Counting the vibrational levels of ⁴⁴Ca–⁸⁴Kr

Let ρ = r/(5.2 Å) > 0 be the scaled separation in ⁴⁴Ca–⁸⁴Kr, and u = 1/ρ. Without rotation, in cm⁻¹,

H = −B d²/dρ² + V, B = 0.02161, V = −119.2u⁶ − 97.5u⁸ + 140.8u¹⁰.

B belongs to the reduced mass 28.85 daltons. V was fitted to counterpoise-corrected CCSD(T) energies in a diffuse triple-zeta basis from 4.4 to 11.6 Å (rms error 5% of the depth), so its coefficients are not the true long-range constants. The rounded numbers define H, whose continuum starts at 0.

Bound the number N of negative eigenvalues, and the scattering length of this model. All claims are about this model, not about experiment.

Bounds on the scattering length, and figures marked "at least" or "at most", are rounded outwards (lower ones down, upper ones up).

The substitution ψ(ρ) = ρφ(u) turns ⟨H⟩/B into ∫(φ′² + qφ²)du, where bound states have φ(0) = 0, and

q = V/(Bu⁴) ≈ −5516u² − 4512u⁴ + 6516u⁶.

The long tail is now a finite well, since q ≥ 0 beyond u ≈ 1.15296. Bargmann's bound is the integral of u|q| over that well, about 2436.83 + 1766.42 − 2543.23 = 1660.02, so N ≤ 1660.

The curve Au¹⁰ − Cu⁶ is solvable at zero energy, by u·exp(−√(A/B)u⁴/4) times Laguerre polynomials, and gains a level each time C/√(AB) passes 5, 13, 21, …. It lies under V for A = 92 and C = 168, as 48.8 − 97.5u² + 48.8u⁴ ≥ 0. Then C/√(AB) = 119.15, so N ≤ 15.

By Sturm's oscillation theorem, N is the number of nodes of the solution of φ″ = qφ that decays into the repulsive wall; it need not vanish at u = 0. Enclose q between staircases and integrate from a point beyond which q ≥ 0. The higher staircase, started with φ = 0, raises H and can only lose nodes. The lower one, started with φ′ = 0, can only gain them. On 8 steps of 0.15, with the phase 0.15√(−q) of each step in units of π:

u | q at most | phase | nodes so far | q at least | phase | nodes so far
1.2 to 1.05 | 2160 | – | 0 | −2840 | 2.54 | 3
1.05 to 0.9 | −2830 | 2.54 | 2 | −3970 | 3.01 | 6
0.9 to 0.75 | −3370 | 2.77 | 5 | −3970 | 3.01 | 9
0.75 to 0.6 | −2260 | 2.27 | 7 | −3380 | 2.78 | 11
0.6 to 0.45 | −1240 | 1.68 | 9 | −2270 | 2.27 | 14
0.45 to 0.3 | −520 | 1.09 | 10 | −1250 | 1.69 | 15
0.3 to 0.15 | −120 | 0.52 | 11 | −530 | 1.10 | 16
0.15 to 0 | 0 | – | 11 | −130 | 0.54 | 17

These staircases give 11 ≤ N ≤ 17. Once the two counts agree, no level crosses zero between the staircases, and the scattering length −5.2φ′(0)/φ(0) Å lies between theirs. Starting from u = 1.3:

steps | N | scattering length (Å) | time
16 | 12 to 15 | no bound | 20 ms
64 | 14 | [−11, 652] | 100 ms
256 | 14 | [21, 37] | 10 ms
1024 | 14 | [26.2, 29.8] | 50 ms
4096 | 14 | [27.50, 28.40] | 200 ms
16384 | 14 | [27.83, 28.06] | 900 ms

So ⁴⁴Ca–⁸⁴Kr has exactly 14 vibrational levels in this model. Bargmann's integral is 119 times that, and the solvable curve has 1 too many. The semiclassical count, the integer part of ∫√(−q)du/π + 3/8 = 14.407, is right. Gribakin and Flambaum's estimate of the length is 21.4204(1 − tan 13.9071678π) = 27.851 Å, which is not excluded. Some other isotopes, with 16384 steps:

pair | B | semiclassical | N | scattering length (Å)
⁴⁰Ca–⁸²Kr | 0.02321 | 13.91 | 13 | [−56.3, −53.4]
⁴⁰Ca–⁸⁴Kr | 0.02303 | 13.97 | 13 | [−192, −172]
⁴⁰Ca–⁸⁶Kr | 0.02285 | 14.02 | 14 | [325, 374]
⁴²Ca–⁸²Kr | 0.02247 | 14.14 | 14 | [67.3, 68.6]
⁴⁴Ca–⁸⁶Kr | 0.02144 | 14.46 | 14 | [23.99, 24.21]

Gaps and ratios use the printed bounds unless stated. Intermediate decimals and uncertified values are each rounded from full precision.